Rydberg blockade on a 5×2 array, at detuning Δ = 3

10 atoms sit on a square grid of spacing 1:
  1  2
  3  4
  5  6
  7  8
  9 10
A radius of 1.2 blockades 13 pairs: 1–2, 1–3, 2–4, 3–4, 3–5, 4–6, 5–6, 5–7, 6–8, 7–8, 7–9, 8–10, 9–10. No such pair may be doubly excited. In units of half the Rabi frequency, H = −Σ σˣᵢ − Δk on the allowed configurations, where k counts excited atoms and Δ = 3. Bound the lowest energy E₀.

Bounds, including those on Hψ/ψ, ⟨k⟩ and the cliques' levels, are rounded outwards (lower ones down, upper ones up). Widths come from the printed bounds.

Keeping the blockade only inside the cliques {1,3}, {2,4}, {5,7}, {6,8}, {9,10} enlarges the space, which can only lower the energy. Each clique is then a superatom whose drive grows as √size, with lowest level −(3 + √(9 + 4×2))/2 > −3.562, so E₀ ≥ −5×3.562 = −17.81.

Off-diagonal elements are ≤ 0, so E₀ ≥ min Hψ/ψ for any ψ > 0 (Barta). The N(k) configurations with k excitations leave at most F(k) atoms free to be excited. Take ψ = 1.78ᵏ. Then Hψ/ψ (last column) is lowest for an excited set that leaves the most free:
k | N | such a set | its free atoms | F | −k/1.78 − 3k − 1.78F ≥
0 | 1 | {} | {1…10} | 10 | −17.8
1 | 10 | {1} | {4…10} | 7 | −16.03
2 | 32 | {1,4} | {5,7,8,9,10} | 5 | −16.03
3 | 38 | {1,4,5} | {8,9,10} | 3 | −16.03
4 | 16 | {1,4,5,8} | {9} | 1 | −16.03
5 | 2 | {1,4,5,8,9} | {} | 0 | −17.81
So this ψ gives E₀ ≥ −17.81. From above, ψ = 4.4ᵏ weights the rows by N×19.36ᵏ, mostly k = 3 (3.5%), k = 4 (28.2%) and k = 5 (68.2%). The unrounded weights give ⟨k⟩ ≥ 4.644, so E₀ ≤ −(3 + 2/4.4)⟨k⟩ ≤ −16.04.

Now let ψ be any function of k. Barta gives E₀ ≥ −16.77 if every ratio r(k) = ψ(k+1)/ψ(k) has F(k)r(k) ≤ 16.77 − 3k − k/r(k−1). Rounding each down:
  r(0) = 16.77/10 → 1.677
  r(1) = (16.77 − 3 − 1/1.677)/7 → 1.881
  r(2) = (16.77 − 6 − 2/1.881)/5 → 1.941
  r(3) = (16.77 − 9 − 3/1.941)/3 → 2.074
  r(4) = (16.77 − 12 − 4/2.074)/1 → 2.841
and finally 16.77 − 15 − 5/2.841 ≈ 0.010 ≥ 0. This is a tridiagonal eigenproblem with squared off-diagonals (k+1)F(k) = 10, 14, 15, 12, 5. Rayleigh's upper bound replaces F(k) by its mean (k+1)N(k+1)/N(k), giving 10, 2²×32/10 ≈ 12.8, 3²×38/32 ≈ 10.7, 4²×16/38 ≈ 6.74, 5²×2/16 ≈ 3.13.

Barta's and Rayleigh's bounds, each optimized separately, with parameters counted after symmetry and widths relative to the 1.5187 that driving provably gains below −15:
  ψ(k), from the two tridiagonal eigenvalues (5 parameters): [−16.7642, −16.0686], 46%
  a factor per excited atom (3 parameters): [−17.8078, −16.1286], 111%
  × a function of k (7 parameters): [−16.7642, −16.1407], 41%
  × a factor per free atom (10 parameters): [−16.5632, −16.4581], 6.9%
  × pair factors at distance 2 in the blockade graph (13 parameters): [−16.5558, −16.4727], 5.5%
  eigenvector (all 99 configurations): [−16.5188, −16.5187]

Eigenvectors also give E₀ ≥ −15.3829 at Δ = 2.75 and −17.6687 at 3.25. By concavity in Δ, the ground state's ⟨k⟩ lies between 4(16.5187 − 15.3829) = 4.5432 and 4(17.6687 − 16.5187) = 4.6. So a measurement finds one of the 2 maximum independent sets with probability ≥ ⟨k⟩ − 4 ≥ 0.5432 (numerically 0.64).